Order of two Bloch levels at k = (1/2, 0) in an oblique lattice with plane group p2

A particle in the infinite continuum has H = −∇² + V, with

V = 0.4 C₁ − 0.2 C₂
C₁ = cos y
C₂ = cos(x + y)

The coordinates are the phases bᵢ·r of the cell's reciprocal basis, so ∇² = ∂x² + 0.5∂x∂y + 2∂y², with energies in units of ħ²b₁²/2m. Reciprocal vectors G = (h, j) have integer entries, and |G|² = h² + 0.5hj + 2j².

At Bloch vector k = (1/2, 0), sector A is odd under (x, y) → (−x, −y). Sector B is even under (−x, −y). Bound their lowest levels, E_A and E_B, and Δ = E_B − E_A.

Bounds and percentage ranges are rounded outwards (lower limits down, upper ones up). Percentages, and bounds on Δ for this V, come from the printed numbers.

Term by term, V ≥ v = −(0.4×1 + 0.2×1) = −0.6.

Sector A has symmetrized waves of kinetic energy 0.25, 2, 2.25, …, of which six are needed.

function | kinetic energy t | mean square
f₁ = sin(x/2) | 0.25 | 1/2
f₂ = sin(x/2 − y) | 2 | 1/2
f₃ = sin(x/2 + y) | 2.5 | 1/2
f₄ = sin(3x/2 + y) | 5 | 1/2
f₅ = sin(x/2 + 2y) | 8.75 | 1/2
f₆ = sin(3x/2 + 2y) | 11.75 | 1/2

C₁f₁ = (1/2) f₂ + (1/2) f₃
C₂f₁ = −(1/2) f₃ + (1/2) f₄
Vf₁ = 0.2 f₂ + 0.3 f₃ − 0.1 f₄
C₁f₃ = (1/2) f₁ + (1/2) f₅
C₂f₃ = −(1/2) f₁ + (1/2) f₆
Vf₃ = 0.3 f₁ + 0.2 f₅ − 0.1 f₆

So f₁ has energy θ = 0.25, and squared couplings (after normalization) w₂ = 0.2² = 0.04, w₃ = 0.3² = 0.09 and w₄ = 0.1² = 0.01. Orthogonal to f₁ and f₃, H ≥ t + v ≥ 2 − 0.6 = 1.4. So E = 0.1761 is a lower bound if the Schur complement of H − E on f₁ and f₃ is nonnegative. Each other function lowers that by at most the product of its couplings over t + v − E, which leaves 1/2 × [[a, b], [b, c]], with
a = 0.0739 − 0.04/1.2239 − 0.01/4.2239 ≥ 0.03885
c = 2.3239 − 0.04/7.9739 − 0.01/10.9739 ≥ 2.31797
b = 0.3
As a > 0 and ac ≥ b², E_A ≥ 0.1761. From above, f₁ + u f₃ has energy (0.25 + 0.6 u + 2.5 u²)/(1 + u²), and u = −0.13 gives E_A ≤ 0.2107.

Sector B starts at t = 0.25, 2, 2.25, …, of which seven are needed.

function | t | mean square
g₁ = cos(x/2) | 0.25 | 1/2
g₂ = cos(x/2 − y) | 2 | 1/2
g₃ = cos(3x/2) | 2.25 | 1/2
g₄ = cos(x/2 + y) | 2.5 | 1/2
g₅ = cos(3x/2 + y) | 5 | 1/2
g₆ = cos(x/2 − 2y) | 7.75 | 1/2
g₇ = cos(x/2 + 2y) | 8.75 | 1/2

C₁g₁ = (1/2) g₂ + (1/2) g₄
C₂g₁ = (1/2) g₄ + (1/2) g₅
Vg₁ = 0.2 g₂ + 0.1 g₄ − 0.1 g₅
C₁g₂ = (1/2) g₁ + (1/2) g₆
C₂g₂ = (1/2) g₃ + (1/2) g₇
Vg₂ = 0.2 g₁ − 0.1 g₃ + 0.2 g₆ − 0.1 g₇

Here θ = 0.25, and w₂ = 0.2² = 0.04, w₄ = 0.1² = 0.01 and w₅ = 0.1² = 0.01. Keeping g₁ and g₂, with E = 0.219 below 2.25 − 0.6:
a = 0.031 − 0.01/1.681 − 0.01/4.181 ≥ 0.02265
c = 1.781 − 0.01/1.431 − 0.04/6.931 − 0.01/7.931 ≥ 1.76697
b = 0.2
As a > 0 and ac ≥ b², E_B ≥ 0.219. From above, g₁ + u g₂ has energy (0.25 + 0.4 u + 2 u²)/(1 + u²), and u = −0.11 gives E_B ≤ 0.2275.

So far 0.0083 ≤ Δ ≤ 0.0514, which already puts A lower. Now let P project on a sector's n functions of least kinetic energy, listed above or not. Ritz's upper bound ignores the rest. Schur's lower bound keeps the couplings to them, but lowers V to −0.6 among them. Aronszajn's lowers W = V + 0.6 ≥ 0 to WP(PWP)⁻¹PW, and also bounds the second level, which Temple's inequality needs.

sector | n | Ritz (upper) | Schur | Aronszajn | Temple | (upper − best lower)/splitting | time
A | 1 | 0.250 | 0.163 | 0.173 | 0.134 | 225% | 4 ms
A | 3 | 0.228 | 0.173 | 0.178 | 0.169 | 146% | 3 ms
A | 7 | 0.18685 | 0.18657 | 0.18658 | 0.18566 | 0.79% | 4 ms
A | 16 | 0.18659598 | 0.18659558 | 0.18659558 | 0.18659227 | 0.0012% | 4 ms
B | 1 | 0.250 | 0.208 | 0.210 | 0.201 | 117% | 4 ms
B | 3 | 0.2274 | 0.2189 | 0.2191 | 0.2152 | 24% | 4 ms
B | 7 | 0.220918 | 0.220836 | 0.220837 | 0.220581 | 0.24% | 4 ms
B | 16 | 0.22084316 | 0.22084284 | 0.22084284 | 0.22084028 | 0.00093% | 4 ms

Hence 0.03424686 ≤ Δ ≤ 0.03424758, and A is lower. Among all the levels at this k (uncertified), E_A is band 1 and E_B is band 2.

First-order perturbation theory gives Δ = 0, missing the splitting. Second order gives 0.25 − 0.04/1.75 − 0.09/2.25 − 0.01/4.75 ≈ 0.1850376 for A, which is provably too low, by 4.5% to 4.6% of |Δ|. For B it gives 0.25 − 0.04/1.75 − 0.01/2.25 − 0.01/4.75 ≈ 0.2205931, which is provably too low, by about 0.73% of |Δ|.

With λV in place of V, the two unrounded second-order sums predict Δ ≈ 0.03556 λ².

λ | predicted | certified Δ
−1 | 0.0356 | [0.0342, 0.0343]
0.25 | 0.00222 | [0.00221, 0.00222]
0.5 | 0.00889 | [0.00880, 0.00881]
1 | 0.0356 | [0.0342, 0.0343]
2 | 0.142 | [0.124, 0.125]
4 | 0.569 | [0.378, 0.379]